Two biased qubits with YY coupling, and one mode with tilted coupling

With Pauli matrices X, Y, Z and an untruncated oscillator a, in units of a's quantum,
H = 0.1(X₁ + X₂) + 0.5Z₁ + Z₂ + 0.25Y₁Y₂ + a†a + (X₁ + 0.5Z₁)(a + a†).
Bound the ground energy E from below, by sums of squares and by constraints on the ground state's moments.

Bounds are rounded outwards (lower ones down, upper ones up). Gaps and percentages come from the printed numbers, unless stated otherwise.

H is real. A Ritz state with up to 12 quanta gives E ≤ −2.6128903, which is S ≈ 1.08 below the uncoupled level at −1.535. Dropping the square A†A with A = X₁ + 0.5Z₁ + a leaves −1.25 + 0.1(X₁ + X₂) + 0.5Z₁ + Z₂ + 0.25Y₁Y₂, so E ≥ −2.7854, a gap of 0.16 S.

Any other squares A†A may be dropped too, if what remains acts on the qubits alone. Letting A combine a, a† and qubit operators of the same symmetry gives −2.6365, closing 86% of that gap. Further terms in A, the best pair first, with the runners-up in brackets:
X₁a and X₁a†: −2.6181, 97% closed (in their place, the pair with X₁Z₂a would reach about −2.6182 and that with Z₁Z₂a −2.6290).
iY₁a and iY₁a†: −2.6144, 99% closed (in their place, the pair with Z₁a would reach about −2.6144 and that with iY₁Z₂a −2.6148).

Pruned and rounded, such a certificate is H = R + Σ Qᵢⱼvᵢ†vⱼ, with Q positive semidefinite and given by its lower triangle:
v = (X₁, iY₁, Z₁, iZ₁Y₂, Z₁Z₂, a, a†),
Q = [1.077; −0.251, 0.19; 0.53, −0.114, 0.263; 0.059, −0.045, 0.027, 0.011; 0.107, −0.162, 0.042, 0.038, 0.155; 0.931, −0.069, 0.47, 0.016, −0.062, 0.973; 0.069, −0.069, 0.03, 0.016, 0.062, 0, 0.027].
Expanding reproduces H's terms with oscillators, here up to adjoints:
X₁a: 0.931 + 0.069 = 1
Z₁a: 0.47 + 0.03 = 0.5
a†a: 0.973 + 0.027 = 1
iY₁a: 0.069 − 0.069 = 0
iZ₁Y₂a: −0.016 + 0.016 = 0
Z₁Z₂a: −0.062 + 0.062 = 0
What remains is R = −1.723 + 0.328X₁ − 0.002Z₁ + 0.024X₂ + 0.916Z₂ + 0.324X₁Z₂ + 0.132Y₁Y₂, whose lowest eigenvalue gives E ≥ −2.651. This short version closes 78% of the first gap.

Allowing every A that is linear in the oscillator is the same as minimizing ⟨H⟩ over moments of degree 2 with all ⟨A†A⟩ ≥ 0, and gives −2.6141. An eigenstate also has ⟨[H, O]⟩ = 0, which that optimum violates. Of the most violated cases, these four gain most, with shares from unrounded bounds:
[H, Z₁Z₂a] = −0.5Z₂ − iY₁Z₂ − 0.2i(Y₁Z₂a + Z₁Y₂a) − Z₁Z₂a − 2i(Y₁Z₂a² + Y₁Z₂a†a) has the mean −0.068. Imposed alone, it closes 38% of what is left.
[H, Z₁a] = −0.5 − iY₁ − 0.2iY₁a − Z₁a + 0.5iX₁Y₂a − 2i(Y₁a² + Y₁a†a) has the mean 0.064. Imposed alone, it closes 35% of what is left.
[H, Y₁Y₂a] = −0.5iX₁Y₂ + iZ₁Y₂ − iX₁Y₂a − 2iY₁X₂a − Y₁Y₂a + 0.2i(Y₁Z₂a + Z₁Y₂a) − i(X₁Y₂a² + X₁Y₂a†a) + 2i(Z₁Y₂a² + Z₁Y₂a†a) has the mean 0.044. Imposed alone, it closes 18% of what is left.
[H, X₁Z₂a] = −Z₂ + 0.5iY₁Z₂ − 0.2iX₁Y₂a − X₁Z₂a + iY₁Z₂a + i(Y₁Z₂a² + Y₁Z₂a†a) has the mean 0.028. Imposed alone, it closes 18% of what is left.
A ground state has ⟨O†[H, O]⟩ ≥ 0 as well, since O cannot lower its energy. One case limits the fourth moment:
O = a²: ⟨2X₁a†²a + Z₁a†²a + 2a†²a²⟩ ≤ 0.

In the table O runs over the products whose commutator fits the degree, and ⟨Oᵢ†[H, Oⱼ]⟩ is a positive matrix. A row keeps the bound from a subset of its constraints if that came out higher.
constraints | moments | lower bound | gap/S | time
degree 2: squares | 51 | −2.6141 | 0.0011 | 10 ms
and [H, O] | 51 | −2.612971 | 7.5e-5 | 10 ms
and O†[H, O] | 51 | −2.6128925 | 2.0e-6 | 50 ms
degree 4: squares alone | 125 | −2.6141 | 0.0011 | 60 ms
and O†[H, O] for O = a² | 125 | −2.61312 | 2.1e-4 | 50 ms
and [H, O] | 125 | −2.612907 | 1.5e-5 | 60 ms
and O†[H, O] | 125 | −2.6128925* | 2.0e-6 | 0.3 s
*Proved, but the solver was too inaccurate to tell whether these constraints give more.
Squares of degree 4 alone gain nothing, as their quartic terms cannot cancel. The solver's residuals are bounded with the ground state's ‖aᵏψ‖ ≤ 1.5ᵏ, which follows from taking those powers for O. Maximizing ⟨H⟩ under the last row's constraints gives E ≤ −2.612858 with no trial state.

With ⟨H⟩ held below the Ritz bound, the sixth row encloses these moments of the equal mixture of ground states:
moment | first row's optimum (uncertified) | proved
⟨X₁⟩ | −0.775 | [−0.7912, −0.7904]
⟨Z₁⟩ | −0.594 | [−0.5947, −0.5944]
⟨X₂⟩ | −0.099 | [−0.0993, −0.0992]
⟨Z₂⟩ | −0.992 | [−0.9922, −0.9921]
⟨Y₁Y₂⟩ | −0.070 | [−0.0720, −0.0719]
⟨X₁a⟩ | −0.897 | [−0.8966, −0.8962]
⟨Z₁a⟩ | −0.613 | [−0.6164, −0.6160]
⟨a²⟩ | 1.204 | [1.2043, 1.2047]
⟨a†a⟩ | 1.188 | [1.1921, 1.1930]